Is there a gap in a qutrit chain with the moves 02 ↔ 11 and 12 ↔ 21?

Each site of an infinite chain has the states |0⟩, |1⟩, |2⟩, and H = Σhᵢ, where hᵢ acts on 2 consecutive sites as P₁ + P₂ + 2P₃, with orthogonal projectors on
P₁: 3|02⟩ − 2|11⟩
P₂: 2|12⟩ − |21⟩
P₃: the span of |01⟩, |10⟩, |20⟩
Bound Δ, the infimum of the positive spectrum over all finite defects and domain walls between zero-energy states.

All bounds are rounded outwards (lower ones down, upper ones up). The percentage width comes from the printed bounds, as does the percentage after “at least”, which is rounded down.

The moves conserve the count N(1) + 2N(2). Up to period 3, the repeating patterns on which no term acts are 0 and 2.

Upper bounds. H maps a finite defect in such patterns only to other shapes and positions of it, and any positive level among these is at least Δ (z is the Bloch phase per step, tried at ±1). A search of hundreds of defects for low levels gave these examples:
- …000 2 000… and …000 11 000… form a closed class, which stays in place. On it 13H = [[35,−6], [−6,56]]. Here the lowest level is (91 − 3√65)/26 ≤ 2.570.
- …222 000… cannot move. On it H = 2.
- …222 1 222… only hops, in steps of 1. On it 5H = 5 − 2z − 2z⁻¹. At z = 1 this is 1/5.

On 3 sites, h₁+h₂ splits the strings on which it acts into connected classes:
001 (and 3 more with this spectrum): 2
002 011: [[9,−6], [−6,30]]/13, characteristic polynomial 13x² − 39x + 18, eigenvalues (39 − 3√65)/26, (39 + 3√65)/26
010 (and 2 more with this spectrum): 4
012 021 102 111: [[182,−26,0,0], [−26,58,0,−30], [0,0,175,−30], [0,−30,−30,40]]/65, characteristic polynomial 845x⁴ − 5915x³ + 13336x² − 10052x + 1496, eigenvalues 0.195, 1.13, 2.79, 2.89
020 110 (and 1 more with this spectrum): [[35,−6], [−6,30]]/13, eigenvalues 2, 3
022 112 121 202 211: [[45,−30,0,0,0], [−30,72,−26,0,0], [0,−26,65,0,−26], [0,0,0,175,−30], [0,0,−26,−30,33]]/65, characteristic polynomial 4225x⁵ − 25350x⁴ + 51324x³ − 42146x² + 13035x − 1152, eigenvalues 0.146, 0.399, 1.03, 1.64, …
122 212 221: [[4,−2,0], [−2,5,−2], [0,−2,1]]/5, eigenvalues 0, 3/5, 7/5

A short certificate, checked exactly, is M = 0.25{h₁,h₂} + 0.75{h₂,h₃} + {h₁,h₃} + ΣᵢΣ_P aᵢ(P) g(P) Pᵢ ≥ 0, where h = Σg(P) P:
projector | g | a₁, a₂, a₃ | g − Σa
P₁ | 1 | 0.07, 0.11, 0.66 | 0.16
P₂ | 1 | 0.1, 0.5, 0.24 | 0.16
P₃ | 2 | 0.29, 1.5, 0.05 | 0.16
The anticommutators have total weight 1 at each distance up to 2, as in H², and farther terms commute and have products ≥ 0. So the translates of M add up to at most H² − 0.16H, and Δ ≥ 0.16.

Lower bounds. Let εₘ be the least nonzero level of m consecutive terms with open ends. Terms more than 1 apart commute, so their products are ≥ 0, and ‖h‖ ≤ 2. Squaring the block and adding its translates, as Knabe did, then gives Δ ≥ (mεₘ − 2)/(m − 1), which no length below makes positive. More flexibly, a semidefinite program makes Σᵢⱼhᵢhⱼ/(m − |i − j|) − γΣhᵢ/m + Y⊗1 − 1⊗Y ≥ 0 on the block, where Y acts on the excited states of m − 1 terms, within each class of strings that they connect. Over all translates Y cancels and only distant products are missing, so H² ≥ γH and Δ ≥ γ.
m | largest matrix | εₘ ≥ | in the class of | unknowns in Y | γ | seconds
2 | 5 | 0.1456 | 022 | 5 | fails (≈ −0.44) | 0.04
3 | 12 | 0.1544 | 0222 | 44 | 0.199999 | 0.2
4 | 30 | 0.1506 | 02222 | – | not run | 0.07
5 | 76 | 0.1483 | 022222 | – | not run | 0.2
6 | 196 | 0.1472 | 0222222 | – | not run | 0.4

What mattered at m = 3. Each version of that inequality is limited by a worst block state (uncertified), whose products at distance 0, 1, … add up to about the best γ, in units of its energy. With Y = 0 it has 4, 41, 55% of its energy on successive terms, whereas Y forces equal shares.
version | % of its energy in the leading parts of h | products by distance | γ
Y = 0 | P₁: 61, P₃: 32, P₂: 7 | 1.323, −1.735, 0.0003 | none
no products beyond distance 1 | P₂: 100 | 1.000, −0.800 | 0.199999
full | P₂: 100 | 1.000, −0.800, ≈0 | 0.199999

So 0.199999 ≤ Δ ≤ 1/5, a width of under 0.001% of the upper bound. The level ε₆ ≤ 0.1473, with <1, 1, 3, 9, 36, 51% of its energy on successive terms, lies at least 26% below Δ: the ends put it inside the bulk gap.